A sum of squares for a Heisenberg magnet on a strip of five triangles

Site i has spin sᵢ and spin vector Sᵢ (ħ = 1). Enclose the lowest eigenvalue E₀ of
  H = S₁·S₂ + 2S₁·S₃ + S₂·S₃ + 2S₂·S₄ + 2S₃·S₄ + 2S₃·S₅ + 2S₄·S₅ + 2S₄·S₆ + S₅·S₆ + 2S₅·S₇ + S₆·S₇, with all spins 1/2

Bounds are rounded outwards (lower ones down, upper ones up). Percentages come from the rounded numbers as printed.

The aim is to write the energy as a constant plus squares A†A, whose means cannot be negative. Write [i j] for 4Sᵢ·Sⱼ. For spins ½, [i j]² = 3 − 2[i j] and [i j][j k] + [j k][i j] = 2[i k]. H is unchanged by the site permutation (1 7)(2 6)(3 5). Average the ground state over the group that this generates, and write ≃ between operators that then have equal means. Let K = 4H ≃ 2[1 2] + 4[1 3] + 2[2 3] + 4[2 4] + 4[3 4] + 2[3 5], and take
  A₁ = 3 + [1 2] − 2[1 5] − 2[2 5]
    A₁² = 36 + 12[1 2] − 24[1 5] − 24[2 5]
  A₂ = 10 + 2[2 4] + 2[3 4] + [4 5] + 2[4 6]
    A₂² = 139 + 32[2 4] + 32[3 4] + 18[4 5] + 32[4 6] + 8[2 3] + 4[2 5] + 8[2 6] + 4[3 5] + 8[3 6] + 4[5 6] ≃ 139 + 64[2 4] + 50[3 4] + 12[2 3] + 12[2 5] + 8[2 6] + 4[3 5]
  A₃ = 10 + 2[3 5] + [4 5] + 3[5 7]
    A₃² = 142 + 32[3 5] + 18[4 5] + 42[5 7] + 4[3 4] + 12[3 7] + 6[4 7] ≃ 142 + 32[3 5] + 22[3 4] + 42[1 3] + 12[1 5] + 6[1 4]
  A₄ = 3 + [5 6] + [5 7] + [6 7]
    A₄² = 18 + 6[5 6] + 6[5 7] + 6[6 7] ≃ 18 + 6[2 3] + 6[1 3] + 6[1 2]
Let W = A₁² + 2A₂² + 2A₃² + 10A₄², and compare it with the energy term by term:
operator | coefficient in W | in 36K
[1 2] | 12 + 10·6 = 72 | 72
[1 3] | 2·42 + 10·6 = 144 | 144
[2 3] | 2·12 + 10·6 = 84 | 72
[2 4] | 2·64 = 128 | 144
[3 4] | 2·50 + 2·22 = 144 | 144
[3 5] | 2·4 + 2·32 = 72 | 72
[1 5] | −24 + 2·12 = 0 | 0
[2 5] | −24 + 2·12 = 0 | 0
[2 6] | 2·8 = 16 | 0
[1 4] | 2·6 = 12 | 0
1 | 36 + 2·139 + 2·142 + 10·18 = 778 | 0
So 36K ≃ W − 778 − 12[2 3] + 16[2 4] − 16[2 6] − 12[1 4]. As ⟨W⟩ ≥ 0 and each bracket is −3 or 1, 4E₀ ≥ (−778 − 12 − 48 − 16 − 12)/36 = −433/18 ≥ −24.0556.

For an upper bound, take −2a + 3b − 3c + 2d, where a = (1,2)(3,4)(5,7), b = (1,3)(4,6)(5,7), c = (1,3)(2,4)(5,7), d = (1,3)(4,5)(6,7) are products of singlets (↑↓ − ↓↑)/√2, with the free spin up. Between two of them, Sᵢ·Sⱼ is −3/4 or 3/4 times the overlap if their bonds link i to j in an odd or even number of steps, and otherwise 0. So
  ⟨a|H|a⟩ = (3/4)(−1 − 2 − 2) = −15/4
  ⟨a|b⟩ = −1/4, ⟨a|H|b⟩ = (−3/16)(−1 − 2 + 1 − 2 − 2 − 2 − 2) = 15/8
  ⟨a|c⟩ = 1/2, ⟨a|H|c⟩ = (3/8)(−1 − 2 + 1 − 2 − 2 − 2) = −3
  ⟨a|d⟩ = −1/8, ⟨a|H|d⟩ = (−3/32)(−1 − 2 + 1 − 2 − 2 + 2 − 2 − 2 + 1 − 2 − 1) = 15/16
  ⟨b|H|b⟩ = (3/4)(−2 − 2 − 2) = −9/2
  ⟨b|c⟩ = −1/2, ⟨b|H|c⟩ = (−3/8)(−2 − 2 − 2 − 2) = 3
  ⟨b|d⟩ = 1/2, ⟨b|H|d⟩ = (3/8)(−2 − 2 − 2 + 1 − 2 − 1) = −3
  ⟨c|H|c⟩ = (3/4)(−2 − 2 − 2) = −9/2
  ⟨c|d⟩ = −1/4, ⟨c|H|d⟩ = (−3/16)(−2 − 2 − 2 − 2 + 1 − 2 − 1) = 15/8
  ⟨d|H|d⟩ = (3/4)(−2 − 2 − 1) = −15/4
and ⟨H⟩ = [4·(−15/4) − 12·(15/8) + 12·(−3) − 8·(15/16) + 9·(−9/2) − 18·3 + 12·(−3) + 9·(−9/2) − 12·(15/8) + 4·(−15/4)]/[4 − 12·(−1/4) + 12·(1/2) − 8·(−1/8) + 9 − 18·(−1/2) + 12·(1/2) + 9 − 12·(−1/4) + 4] = −193/36 ≤ −5.3611.

Hence −6.0139 ≤ E₀ ≤ −5.3611, a gap of 12% of the trial energy's depth below the spectrum's mean (at 0). Numerically (uncertified) E₀ ≈ −5.5278, so the lower bound has 74% of the slack.